The ground-state spin of spins 1 and 2 on a supertetrahedron

Sites 1, 2, 3, 4 have spin s = 2; sites 5…10 have spin s = 1. H = Σ J Sᵢ·Sⱼ over 24 bonds:
J = 1 on 1–5, 1–6, 1–7, 2–5, 2–8, 2–9, 3–6, 3–8, 3–10, 4–7, 4–9, 4–10, 5–6, 5–7, 5–8, 5–9, 6–7, 6–8, 6–10, 7–9, 7–10, 8–9, 8–10, 9–10
Without diagonalizing, which total spin from 0 to 14 has the least energy E(S)? M is the total Sᶻ.

Bounds are rounded outwards (lower ones down, upper ones up). Differences and the percentage come from the printed bounds.

Lieb–Mattis fails on the loop 1–5–6–1, with its 3 antiferromagnetic bonds. A best collinear state turns 2…6 down and frustrates 9 bonds, for an energy −36 + 2×12 = −12 and |M| = 2. Others tie with it at |M| = 0, 4 and 6. A matrix-product state certifies E(2) ≤ −20.281. Any sector with a lower bound above that is out.

Split H − 2M into solvable pieces, whose minima add up to a lower bound. S(A) sums the spins on the sites A. M′ is a piece's own M:
  0.5 S(1,5,6,7)² − M′ is least at spin 0: 0.5×0 − 1×0 = 0; likewise S(2,5,8,9)², S(3,6,8,10)² and S(4,7,9,10)²
The pieces' fields total 1 on 1, 2, 3, 4; 2×1 = 2 on 5…10. The field missing on single spins costs at most 4×1×2 = 8. Subtract the squares' s(s+1) terms, 24. The sum is −8 − 24 = −32, so at M = S, E(S) ≥ −32 + 2S. That reaches −20.281 at S ≈ 5.86, and excludes S ≥ 6.

A moment bound minimizes ⟨H⟩ requiring only ⟨O†O⟩ ≥ 0 for spin polynomials O of a given degree (at degree 3, scalars and vectors on connected sites), and that S² acts as S(S+1) in the moments used. Optimality adds two facts about a sector's lowest state: ⟨[H, Sᵢ·Sⱼ×Sₖ]⟩ = 0, and ⟨[O, [H, O]]⟩ ≥ 0 for O = Σ c Sᵢ·Sⱼ. Certified bounds on E(S) (costs are for S = 2), with a dash where one wasn't run:
S | multiplets | degree 1 (5 moments, <0.1 s) ≥ | degree 2 (69, <0.1 s) ≥ | + optimality (69, 0.1 s) ≥ | + degree 3 (515, 0.9 s) ≥ | trial ≤
0 | 1921 | −24.001 | −20.259 | – | – | –
1 | 5364 | −24.001 | −20.510 | −20.459 | −20.013 | −19.650
2 | 7740 | −24.001 | −21.001 | −20.931 | −20.501 | −20.281
3 | 8709 | −24.001 | −21.234 | −21.122 | −20.568 | −20.035
4 | 8331 | −24.001 | −20.657 | −20.558 | −19.994 | −19.768
5 | 6983 | −23.833 | −19.330 | – | – | –
The spins not listed are already excluded.

Degree 1 removes none; degree 2 removes S = 0 and 5; optimality removes none; degree 3 removes S = 1 and 4. E(2) is enclosed to 0.22 (1.1% of 20.281). The bounds don't decide between S = 2 and 3. The trial energy for S = 3 is 0.246 above that for 2, and E(3) is enclosed to 0.533.

Uncertified mean ⟨Sᶻᵢ⟩ at M = S = 2 in the last relaxation (trial state in brackets): 1.05 (1.06) on {1,2,3,4}, −0.37 (−0.37) on {5…10}. Over all sites they add up to M, apart from rounding.